Ground-state energy of soft matter on a line with the Hertzian repulsion max(0, 1 − r/2.3)^(5/2)

Identical classical particles lie on a line at mean density 1, with the pair energy v(r) = max(0, 1 − r/2.3)^(5/2). They may coincide. Bound e₀, the infimum of the energy per particle e over all periodic configurations, with any cell and any number of particles in it.

Bounds are rounded outwards (lower ones down, upper ones up) after allowing for numerical error, which can move even a round value. Unless stated otherwise, gaps come from the printed bounds, and shares of the gap are rounded so that they add up.

Poisson summation gives, for any smooth and rapidly falling radial h,
e = [ĥ(0) − h(0)]/2 + ½ Σ n (v − h)(r) + ½ Σ m ĥ(k),
where n is the mean number of partners at distance r, m ≥ 0 is the Bragg intensity at |k| > 0 (1 for each reciprocal vector of a lattice), and transforms use exp(−2πik·x). The first term is Cohn and Kumar's bound if h ≤ v and ĥ ≥ 0. Numerically v̂(0) = 1.314, and v̂ stays above −10⁻⁵ up to k = 4.

The best trial crystal from a wider scan, and four of its rivals, with each pair on a site costing v(0) = 1. Both v and e use the unrounded r, and e covers all shells, with the tail bounded.
crystal | per site | first three r (n) on other sites | v(r) | e, at most
evenly spaced | 1 | 1 (2), 2 (2), 3 (2) | 0.240, 0.00614, 0 | 0.24632553608
evenly spaced | 2 | 2 (4), 4 (4), 6 (4) | 0.00614, 0, 0 | 0.513
evenly spaced | 3 | 3 (6), 6 (6), 9 (6) | 0, 0, 0 | 1.001
evenly spaced | 4 | 4 (8), 8 (8), 12 (8) | 0, 0, 0 | 1.51
evenly spaced | 5 | 5 (10), 10 (10), 15 (10) | 0, 0, 0 | 2.01
Here v is convex, so Jensen's inequality for the j-th neighbours, whose mean distance is j, already proves even spacing optimal. What follows shows how well the Fourier method recovers that.

A certificate of degree 3. With x = 0.5πr² and y = πk²/0.5, the transform takes x, x², x³ times e⁻ˣ to 0.5 − y, 0.75 − 3y + y², 1.875 − 11.25y + 7.5y² − y³ times 0.5^(−1/2) e⁻ʸ. So
h = (0.615 + 0.2146x + 0.1107x² − 0.01848x³) e⁻ˣ has
ĥ = 0.5^(−1/2) (0.770675 − 0.3388y − 0.0279y² + 0.01848y³) e⁻ʸ.
Interval arithmetic proves h ≤ v and ĥ ≥ 0. It's nearly tight at r = 0.95 (v = 0.2639, h = 0.2639), r = 2.24 (v = 0.0001099, h = 5.103×10⁻⁵) and k = 0.7 (ĥ = 0.00016). With ĥ(0) = 1.0899 it gives e₀ ≥ 0.2374.

Higher degrees, verified in the same way, with the best of five widths. Gaps are relative to the upper bound. The shells (uncertified) are the first with a weight over 0.001 in the relaxed optimum, the cheapest n, m ≥ 0 that obey Poisson's formula to that degree. No configuration need have them.
degree | x/πr² | r (n) | k (m) | lower bound | gap | seconds (for that width)
3 | 0.5 | 0.951 (1.8), 2.241 (8.86) | 0.698 (0.37) | 0.23781 | 3.5% | 0.04
7 | 0.5 | 0.998 (1.98), 1.623 (0.12), 2.037 (2.01) | 0.998 (1.98) | 0.2462719 | 0.022% | 0.06
15 | 0.8 | 1 (2), 2 (2), 3 (2) | 1 (2), 2 (2) | 0.24632553577 | 1.3×10⁻⁷% | 0.1
So 0.24632553577 ≤ e₀ ≤ 0.24632553608.

The gap, from unrounded values, shell by shell in the best trial state:
shell | n or m | share of gap
r = 1 | 2 | 19.5%
r = 2 | 2 | 23.4%
r = 3 | 2 | 17.6%
k = 1 | 2 | 13.5%
k = 2 | 2 | 24.2%
k = 3 | 2 | 1.7%
Farther shells supply 0.1%.

The last h also proves e₀ ≥ 0.56429393365ρ − 0.31796839788 at every density ρ.